Intermediate Hamiltonians for the attractive Hellmann potential in two dimensions

In the continuum in two dimensions, H = −½∇² + V(r) in atomic units, with V(r) = −(1 + 4e^(−2r))/r. Bound the lowest level E with m = 0 and with |m| = 1, by splitting off a solvable Coulomb Hamiltonian H₀ and projecting the rest on N functions. Errors, in brackets, are relative to the binding energy.

Bounds are rounded outwards (lower ones down, upper ones up), and the Sturmians' κ and Z in the safe direction. Errors come from the printed numbers.

Write H = H₀ + W with W > 0. By Cauchy–Schwarz, W ≥ Σ|i⟩(B⁻¹)ᵢⱼ⟨j| for any N functions, where Bᵢⱼ = ⟨i|1/W|j⟩. Bazley takes H₀'s lowest eigenstates, so the levels are bounded below by those of an N×N matrix, but capped at the first level of H₀ that is left out. Ritz's upper bound uses ⟨i|W|j⟩ in place of B⁻¹. Integrals and eigenvalues are enclosed in interval arithmetic, and errors are measured from the middle of a validated node count's interval. The tables give that matrix's lowest eigenvalue, the cap, and the resulting bounds.

For m = 0, −42.7304261 < E < −42.7304260, and the next level is between −1.3128 and −1.3127. The base potential −5/r leaves W = 4/r − 4e^(−2r)/r. H₀'s levels begin −50, −50/9 and −2, and its first two reduced radial functions are √r e^(−10r) and (1 − 20r/3)√r e^(−10r/3). In the first, ⟨1/W⟩ ≈ 0.1381229, whose inverse 7.23993 replaces ⟨W⟩ = 80/11 ≈ 7.27273. For N = 2, with normalized functions, B ≈ [[0.138123, −0.00465958], [−0.00465958, 0.235364]] and B⁻¹ ≈ [[7.24476, 0.143427], [0.143427, 4.25158]].
N | matrix's lowest | cap | lower | Ritz | lower, next level
1 | −42.7601 | −50/9 | −42.761 (0.072%) | −42.7272 (0.0075%) | −5.56 (324%)
2 | −42.7557 | −2 | −42.756 (0.060%) | −42.7281 (0.0054%) | −2.00 (52%)
3 | −42.7550 | −50/49 | −42.755 (0.058%) | −42.7283 (0.0050%) | −1.338 (1.9%)
4 | −42.7547 | −50/81 | −42.755 (0.058%) | −42.7284 (0.0047%) | −1.338 (1.9%)
6 | −42.7545 | −50/169 | −42.755 (0.058%) | −42.7284 (0.0047%) | −1.337 (1.8%)

Bound Coulomb states are not complete, but the Sturmians Sₙ, which are √r e^(−κr) times Laguerre polynomials orthonormal in the weight 1/r, are. With a base −Z/r, they make H₀ + ½κ² diagonal, with entries κ(n + 0.5) − Z for n = 0, 1, …. Projecting W on Sₙ/r then proves E ≥ −½κ² if that diagonal plus B⁻¹ is positive, and no omitted entry is negative. Any Z ≥ 5 keeps W positive, and Z is taken about as large as the omitted entries allow. The Ritz column uses its own κ, at which −½κ² is its result. For N = 1, κ = 9.24501 and Z = 13.8 give the entries −9.177495 and 0.067515, and B⁻¹ ≈ 9.17749514 lifts the first to 1.4×10⁻⁷. For N = 2, κ = 9.2445086 and Z = 23 give the entries −18.3777457, −9.1332371 and 0.1112715. Then B ≈ [[0.05439565383, 0.001011249834], [0.001011249834, 0.05262635811]], and the sum [[0.01264560, −0.3533834], [−0.3533834, 9.875438]] has determinant 1.0×10⁻⁶.
N | κ | Z | lower | Sturmian Ritz | time
1 | 9.24501 | 13.8 | −42.7352 (0.011%) | −42.46 (0.63%) | 40 ms
2 | 9.2445086 | 23 | −42.730470 (0.00010%) | −42.7272 (0.0075%) | 0.3 s
From below, one Sturmian beats the best result with six bound states.

For |m| = 1, −1.010682 < E < −1.010681, and the next level is between −0.1403 and −0.1402. With the base −5/r, H₀'s levels begin −50/9, −2 and −50/49, and its first two reduced radial functions are r^(3/2) e^(−10r/3) and (1 − 4r/3)r^(3/2) e^(−2r). In the first, ⟨1/W⟩ ≈ 0.217717, whose inverse 4.59312 replaces ⟨W⟩ = 10640/2197 ≈ 4.84297. For N = 2, with normalized functions, B ≈ [[0.217717, −0.0423484], [−0.0423484, 0.469887]] and B⁻¹ ≈ [[4.67507, 0.421339], [0.421339, 2.16614]].
N | matrix's lowest | cap | lower | Ritz | lower, next level
1 | −0.9624 | −2 | −2.00 (98%) | −0.71 (30%) | −2.00 (1330%)
2 | −1.02902 | −50/49 | −1.030 (1.9%) | −0.986 (2.4%) | −1.021 (628%)
3 | −1.02901 | −50/81 | −1.030 (1.9%) | −0.991 (1.9%) | −0.618 (341%)
4 | −1.0288 | −50/121 | −1.029 (1.8%) | −0.993 (1.7%) | −0.414 (195%)
6 | −1.0286 | −2/9 | −1.029 (1.8%) | −0.994 (1.7%) | −0.223 (59%)
The cap sets the lower bound on E at N = 1.

With Sturmians, the entries are κ(n + 1.5) − Z. For N = 1, κ = 2 and Z = 5 give the entries −2 and 0, and B⁻¹ ≈ 2.47455 lifts the first to 0.47. For N = 2, κ = 1.493 and Z = 5.22 give the entries −2.9805, −1.4875 and 0.0055. Then B ≈ [[0.3199247, 0.07313926], [0.07313926, 0.3281675]], and the sum [[0.313047, −0.734039], [−0.734039, 1.72332]] has determinant 0.00067.
N | κ | Z | lower | Sturmian Ritz | time
1 | 2 | 5 | −2.00 (98%) | −0.49 (52%) | 50 ms
2 | 1.493 | 5.22 | −1.12 (11%) | −0.76 (25%) | 0.1 s
3 | 1.44 | 6.4 | −1.037 (2.6%) | −0.919 (9.1%) | 0.2 s
4 | 1.4265 | 7.8 | −1.0175 (0.67%) | −0.975 (3.5%) | 0.3 s
6 | 1.42222 | 10.6 | −1.01136 (0.067%) | −1.0055 (0.51%) | 0.6 s
From below, four Sturmians beat the best result with six bound states.